Ground-state bootstrap of a ring of quartic oscillators with one diagonal

On the whole of ℝ⁴, with ħ = 1, H = ½(p_x² + p_y² + p_z² + p_w²) + V and
  V = (x² + y² + z² + w²) + 0.5(x⁴ + y⁴ + z⁴ + w⁴) + 0.25[(x − y)⁴ + (z − w)⁴] + 0.1[(x − w)⁴ + (x − z)⁴ + (y − z)⁴].
Bound the ground energy E₀ on both sides.

Bounds, including derived ones, are rounded outwards (lower ones down, upper ones up). Widths and growth factors come from the printed numbers, and keep two significant digits.

Expanded, V = 0.95x⁴ − x³y − 0.4x³z − 0.4x³w + 1.5x²y² + 0.6x²z² + 0.6x²w² − xy³ − 0.4xz³ − 0.4xw³ + 0.85y⁴ − 0.4y³z + 0.6y²z² − 0.4yz³ + 0.95z⁴ − z³w + 1.5z²w² − zw³ + 0.85w⁴ + x² + y² + z² + w². The ground state is invariant under (x, y, z, w) → (−x, −y, −z, −w) and (x, y, z, w) → (z, w, x, y). The partial derivatives of V are
  V_x = 3.8x³ − 3x²y − 1.2x²z − 1.2x²w + 3xy² + 1.2xz² + 1.2xw² − y³ − 0.4z³ − 0.4w³ + 2x
  V_y = −x³ + 3x²y − 3xy² + 3.4y³ − 1.2y²z + 1.2yz² − 0.4z³ + 2y
  V_z = −0.4x³ + 1.2x²z − 1.2xz² − 0.4y³ + 1.2y²z − 1.2yz² + 3.8z³ − 3z²w + 3zw² − w³ + 2z
  V_w = −0.4x³ + 1.2x²w − 1.2xw² − z³ + 3z²w − 3zw² + 3.4w³ + 2w
Stationarity, ⟨[H, O]⟩ = 0, gives
  O = xp_x: ⟨p_x²⟩ = 3.8⟨x⁴⟩ − 3⟨x³y⟩ − 1.2⟨x³z⟩ − 1.2⟨x³w⟩ + 3⟨x²y²⟩ + 1.2⟨x²z²⟩ + 1.2⟨x²w²⟩ − ⟨xy³⟩ − 0.4⟨xz³⟩ − 0.4⟨xw³⟩ + 2⟨x²⟩
  O = yp_y: ⟨p_y²⟩ = −⟨x³y⟩ + 3⟨x²y²⟩ − 3⟨xy³⟩ + 3.4⟨y⁴⟩ − 1.2⟨y³z⟩ + 1.2⟨y²z²⟩ − 0.4⟨yz³⟩ + 2⟨y²⟩
  O = xp_y − yp_x: −⟨x⁴⟩ − 0.8⟨x³y⟩ + 1.2⟨x²yz⟩ + 1.2⟨x²yw⟩ + 0.4⟨xy³⟩ − 1.2⟨xy²z⟩ − 1.2⟨xyw²⟩ − 0.4⟨xz³⟩ + ⟨y⁴⟩ + 0.4⟨yz³⟩ + 0.4⟨yw³⟩ = 0
  O = xp_w − wp_x: −0.4⟨x⁴⟩ − 2.6⟨x³w⟩ + 3⟨x²yw⟩ + 1.2⟨x²zw⟩ − 3⟨xy²w⟩ − ⟨xz³⟩ + 1.8⟨xz²w⟩ − 3⟨xzw²⟩ + 2.2⟨xw³⟩ + ⟨y³w⟩ + 0.4⟨z³w⟩ + 0.4⟨w⁴⟩ = 0
  O = yp_z − zp_y: −0.4⟨x³y⟩ + ⟨x³z⟩ − 1.8⟨x²yz⟩ + 3⟨xy²z⟩ − 1.2⟨xyz²⟩ − 0.4⟨y⁴⟩ − 2.2⟨y³z⟩ + 2.6⟨yz³⟩ − 3⟨yz²w⟩ + 3⟨yzw²⟩ − ⟨yw³⟩ + 0.4⟨z⁴⟩ = 0
  O = zp_w − wp_z: −0.4⟨x³z⟩ + 0.4⟨x³w⟩ + 1.2⟨xz²w⟩ − 1.2⟨xzw²⟩ + 0.4⟨y³w⟩ − 1.2⟨y²zw⟩ + 1.2⟨yz²w⟩ − ⟨z⁴⟩ − 0.8⟨z³w⟩ + 0.4⟨zw³⟩ + ⟨w⁴⟩ = 0
So E₀ = ⟨ε⟩, with ε = 2.85x⁴ − 3x³y − 1.2x³z − 1.2x³w + 4.5x²y² + 1.8x²z² + 1.8x²w² − 3xy³ − 1.2xz³ − 1.2xw³ + 2.55y⁴ − 1.2y³z + 1.8y²z² − 1.2yz³ + 2.85z⁴ − 3z³w + 4.5z²w² − 3zw³ + 2.55w⁴ + 2x² + 2y² + 2z² + 2w².

Every state has ⟨O†O⟩ ≥ 0, and the ground state also has ⟨O†[H, O]⟩ ≥ 0, as O cannot lower its energy. For O = ∂_x + W, with a polynomial W, these are ⟨P⟩ ≥ 0 and ⟨N⟩ ≥ 0, where
  P = xV_x + W² − W_x, N = ½V_xx − 2WV_x + 0.5|∇W|², and likewise in the other variables.

From below:
  O = ∂_x + 2x − 0.14y − 0.08z − 0.07w: P₁ = 3.8x⁴ − 3x³y − 1.2x³z − 1.2x³w + 3x²y² + 1.2x²z² + 1.2x²w² − xy³ − 0.4xz³ − 0.4xw³ + 6x² − 0.56xy − 0.32xz − 0.28xw + 0.0196y² + 0.0224yz + 0.0196yw + 0.0064z² + 0.0112zw + 0.0049w² − 2
  O = ∂_y − 0.14x + 1.9y − 0.07z − 0.02w: P₂ = −x³y + 3x²y² − 3xy³ + 3.4y⁴ − 1.2y³z + 1.2y²z² − 0.4yz³ + 0.0196x² − 0.532xy + 0.0196xz + 0.0056xw + 5.61y² − 0.266yz − 0.076yw + 0.0049z² + 0.0028zw + 0.0004w² − 1.9
  O = ∂_z − 0.08x − 0.07y + 2z − 0.14w: P₃ = −0.4x³z + 1.2x²z² − 1.2xz³ − 0.4y³z + 1.2y²z² − 1.2yz³ + 3.8z⁴ − 3z³w + 3z²w² − zw³ + 0.0064x² + 0.0112xy − 0.32xz + 0.0224xw + 0.0049y² − 0.28yz + 0.0196yw + 6z² − 0.56zw + 0.0196w² − 2
  O = ∂_w − 0.07x − 0.02y − 0.14z + 1.9w: P₄ = −0.4x³w + 1.2x²w² − 1.2xw³ − z³w + 3z²w² − 3zw³ + 3.4w⁴ + 0.0049x² + 0.0028xy + 0.0196xz − 0.266xw + 0.0004y² + 0.0056yz − 0.076yw + 0.0196z² − 0.532zw + 5.61w² − 1.9
  ε − 0.5P₁ − 0.5P₂ − 0.5P₃ − 0.5P₄ = 0.95x⁴ − x³y − 0.4x³z − 0.4x³w + 1.5x²y² + 0.6x²z² + 0.6x²w² − xy³ − 0.4xz³ − 0.4xw³ + 0.85y⁴ − 0.4y³z + 0.6y²z² − 0.4yz³ + 0.95z⁴ − z³w + 1.5z²w² − zw³ + 0.85w⁴ − 1.01545x² + 0.539xy + 0.3004xz + 0.259xw − 0.81745y² + 0.259yz + 0.0564yw − 1.01545z² + 0.539zw − 0.81745w² + 3.9
This is 3.42 plus a sum of squares, whose exact Gram matrix has size 11.
Hence E₀ ≥ 3.42.

From above:
  O = ∂_x + 2.6x − 0.1y: N₅ = −19.76x⁴ + 16.36x³y + 6.24x³z + 6.24x³w − 16.2x²y² − 0.24x²yz − 0.24x²yw − 6.24x²z² − 6.24x²w² + 5.8xy³ + 0.24xyz² + 0.24xyw² + 2.08xz³ + 2.08xw³ − 0.2y⁴ − 0.08yz³ − 0.08yw³ − 4.7x² − 2.6xy − 1.2xz − 1.2xw + 1.5y² + 0.6z² + 0.6w² + 4.385
  O = ∂_y − 0.1x + 2.5y: N₆ = −0.2x⁴ + 5.6x³y − 15.6x²y² + 15.68xy³ − 0.24xy²z + 0.24xyz² − 0.08xz³ − 17y⁴ + 6y³z − 6y²z² + 2yz³ + 1.5x² − 2.6xy − 4.9y² − 1.2yz + 0.6z² + 4.13
  O = ∂_z + 2.6z − 0.1w: N₇ = 2.08x³z − 0.08x³w − 6.24x²z² + 0.24x²zw + 6.24xz³ − 0.24xz²w + 2.08y³z − 0.08y³w − 6.24y²z² + 0.24y²zw + 6.24yz³ − 0.24yz²w − 19.76z⁴ + 16.36z³w − 16.2z²w² + 5.8zw³ − 0.2w⁴ + 0.6x² − 1.2xz + 0.6y² − 1.2yz − 4.7z² − 2.6zw + 1.5w² + 4.385
  O = ∂_w − 0.1z + 2.5w: N₈ = −0.08x³z + 2x³w + 0.24x²zw − 6x²w² − 0.24xzw² + 6xw³ − 0.2z⁴ + 5.6z³w − 15.6z²w² + 15.68zw³ − 17w⁴ + 0.6x² − 1.2xw + 1.5z² − 2.6zw − 4.9w² + 4.13
  −ε − 0.2N₅ − 0.21N₆ − 0.2N₇ − 0.21N₈ = 1.144x⁴ − 1.448x³y − 0.4472x³z − 0.452x³w + 2.016x²y² + 0.048x²yz + 0.048x²yw + 0.696x²z² − 0.0984x²zw + 0.708x²w² − 1.4528xy³ + 0.0504xy²z − 0.0984xyz² − 0.048xyw² − 0.4472xz³ + 0.048xz²w + 0.0504xzw² − 0.476xw³ + 1.06y⁴ − 0.476y³z + 0.016y³w + 0.708y²z² − 0.048y²zw − 0.452yz³ + 0.048yz²w + 0.016yw³ + 1.144z⁴ − 1.448z³w + 2.016z²w² − 1.4528zw³ + 1.06w⁴ − 1.621x² + 1.066xy + 0.48xz + 0.492xw − 1.391y² + 0.492yz − 1.621z² + 1.066zw − 1.391w² − 3.4886
This is −4.58 plus a sum of squares, whose exact Gram matrix has size 11.
Hence E₀ ≤ 4.58.

Give weight 1 to x, y, z and w and weight 2 to each momentum. Both conditions, for all O up to a total weight, and stationarity, for products of two such O, form a semidefinite program in the moments. Its least and greatest ⟨H⟩ bound E₀, and its duals are checked exactly. The width between the bounds is relative to the zero-point energy, E₀ − min V ≈ 3.84.

constraints | free moments | lower | upper | width | seconds
⟨V⟩ with position moments only | 25 | 0 | none | — | 0.04
weight 2, without ⟨O†[H, O]⟩ ≥ 0 | 23 | 3.44 | none | — | 0.06
weight 2 (19 operators) | 23 | 3.44 | 4.45 | 0.26 | 0.09
weight 3 (55 operators) | 79 | 3.8423 | 3.874 | 0.0083 | 0.7
weight 4 (140 operators) | 209 | 3.8441112 | 3.84434 | 6.0×10⁻⁵ | 11

Trial states give E₀ ≤ 3.891 (Hartree product) and E₀ ≤ 3.8441176 (15 oscillator states a variable). The bootstrap's upper bound passes the first at weight 3.

With constraints left out at weight 3, each bound's distance from the opposite end of the best interval, [3.8441112, 3.8441176], grows by the factor in brackets:

restriction | lower | upper
no O above weight 2 mixes variables | 3.804 (×22) | 3.922 (×2.6)
no O above weight 2 mixes three variables | 3.8423 (×1.0) | 3.874 (×1.0)
⟨O†O⟩ only without momenta | 2.03 (×1000) | 4.41 (×19)
⟨O†[H, O]⟩ ≥ 0 only to weight 2, stationarity kept | 3.44 (×220) | 4.45 (×20)
no O of weight 3 acts on y or w | 3.64 (×110) | 4.20 (×12)

The same constraints bound other means. The further columns are uncertified.

mean of | certified at weight 3 | a loose optimum at weight 2, without ⟨O†[H, O]⟩ ≥ 0 | Hartree product state
x² | [0.2194, 0.2231] | 0.25 | 0.21
y² | [0.2279, 0.2320] | 0.26 | 0.22
xy | [0.0246, 0.0281] | 0.019 | 0 within 10⁻⁴
yw | [0.0026, 0.0061] | 0.0043 | 0 within 10⁻⁴
x⁴ | [0.1402, 0.1457] | 0.082 | 0.13
p_x² | [1.152, 1.165] | 1.00 | 1.18

The covariance of x and y is in [0.0246, 0.0281], so they are correlated. O = x + 0.96y + z + 0.96w − 0.04x³ − 0.01x²y − 0.01x²z − 0.01xz² − 0.04z³ − 0.01z²w has zero mean, ⟨O[H, O]⟩ ≤ 1.8611 and ⟨O²⟩ ≥ 1.0146, so E₁ − E₀ ≤ 1.835 (diagonalization gives 1.816). The variance of x is at least 0.219, so the dipole sum rule makes its polarizability at least 4 × 0.219² ≥ 0.191.